Hydrogen in a hard sphere with a cubic field

In atomic units and without spin, H = ½p² − 1/r − 0.0005(x⁴ + y⁴ + z⁴ − 3x²y² − 3y²z² − 3z²x²) in the continuum ball r < 6, with ψ = 0 at its wall. Enclose E, the lowest level with L_z ≡ 0 mod 4, even parity in y and odd parity in z. Levels are counted within that sector.

Bounds are rounded outwards (lower ones and floors down, upper ones up). Gaps come from the printed numbers.

Split off U = −0.0005(x⁴ + y⁴ + z⁴ − 3x²y² − 3y²z² − 3z²x²), which is at least −0.648 in the ball. The rest separates, and local energies bound its first levels:
level | orbital (m) | at least | with U = −0.648
1 | 2p (0) | −0.0556 | −0.7036
2 | 4f (0) | 0.4215 | −0.2265
3 | 3p (0) | 0.4215 | −0.2265
4 | 6h (0) | 0.9829 | 0.3349
5 | 6h (4) | 0.9829 | 0.3349
6 | 5f (0) | 1.1933 | 0.5453

Try f = r(6 − r)Y(1, 0), where Y(ℓ, m) are normalized spherical harmonics with Condon–Shortley signs, taken real and going as cos mφ.
  (x⁴ + y⁴ + z⁴ − 3x²y² − 3y²z² − 3z²x²)Y(1, 0) = r⁴[(4√21/63)Y(3, 0) + (√1155/231)Y(5, 4) + (5√33/99)Y(5, 0)], and ⟨r⁴⟩ = 3024/11.
With ⟨½p²⟩ = 7/24 and ⟨1/r⟩ = 7/24, E ≤ 7/24 − 7/24 ≤ 0.0000, and the variance is 0.04936. Temple's bound E ≥ ⟨H⟩ − variance/(ρ − ⟨H⟩) needs a floor ρ under level 2 but above ⟨H⟩, and −0.2265 is too low.

To raise it, replace U by sU − 0.648(1 − s), so that every level rises with s. A floor ρ for one level then stays valid at larger s. There, each negative root of (H − ρ)v = μ(H − ρ)²v in a basis gives a floor ρ + 1/μ for one of the levels below (Lehmann). With 100 polynomials, and each s chosen beforehand from their Ritz values:
s | floor used | new floors, from level 1 | seconds, given the matrices
0.25 | 0.5453 for level 6 | −0.5418, −0.0789, −0.0582, 0.4858, 0.5070 | 0.005
1 | 0.4858 for level 4 | −0.0594, 0.3579, 0.4428 | 0.005
With ρ = 0.3579 as the floor for level 2, the single function f gives about 0.00000 − 0.04936/0.3579, so E ≥ −0.14. Three orthogonal functions, each normalized, do better:
function | row of H | row of H² | coefficient
r(6 − r)Y(1, 0) | 0, 0.1721, −0.0501 | 0.04936, 0.17450, −0.03998 | 30
r(6 − r)(r − 15/4)Y(1, 0) | 0.1721, 0.5333, −0.0499 | 0.17450, 0.79190, −0.09387 | −6
r³(6 − r)Y(3, 0) | −0.0501, −0.0499, 0.4920 | −0.03998, −0.09387, 0.55470 | 1
That mixture has ⟨H⟩ ≈ −44.6724/937 ≈ −0.0477, ⟨H²⟩ ≈ 9.39474/937 ≈ 0.01003 and variance 0.00775, so −0.067 ≤ E ≤ −0.047.

Lehmann's lower bound is Temple's for the best mixture. Here it and Ritz's upper bound use polynomials in r, x, y and z that vanish at the wall, and Δ ≈ 0.417 is the distance to level 2.
degree | functions | Lehmann from 0.3579 | Ritz | gap/Δ | seconds, given the matrices
2 | 1 | −0.14 | 0.01 | 0.36 | 0.003
3 | 2 | −0.068 | −0.050 | 0.043 | 0.004
4 | 4 | −0.0618 | −0.0573 | 0.011 | 0.004
5 | 6 | −0.0606 | −0.0578 | 0.0067 | 0.004
6 | 10 | −0.0602 | −0.0590 | 0.0029 | 0.004
8 | 20 | −0.059370 | −0.059345 | 6.0e-5 | 0.004
10 | 35 | −0.0593593 | −0.0593516 | 1.8e-5 | 0.005
12 | 56 | −0.05935283 | −0.05935266 | 4.1e-7 | 0.006
The first floor, −0.2265, is below E itself.

The best function has ⟨x⁴ + y⁴ + z⁴ − 3x²y² − 3y²z² − 3z²x²⟩ ≈ 16.2 (f has 0), and its largest weights are 0.9932 on Y(1, 0), 0.0052 on Y(3, 0), 0.0013 on Y(5, 0), 1.9e-4 on Y(5, 4) and 1.2e-5 on Y(7, 0) (uncertified).

Scaling the applied field:
factor | steps in s | level 2's floor before | after | lower | upper
0.1 | 1 | 0.3567 | 0.4158 | −0.055591 | −0.055590
0.3 | 1 | 0.2271 | 0.4041 | −0.055872 | −0.055871
0.7 | 1 | −0.0321 | 0.3787 | −0.057348 | −0.057347
1 | 2 | −0.2265 | 0.3579 | −0.059353 | −0.059352
1.3 | 5 | −0.4209 | 0.3357 | −0.062257 | −0.062255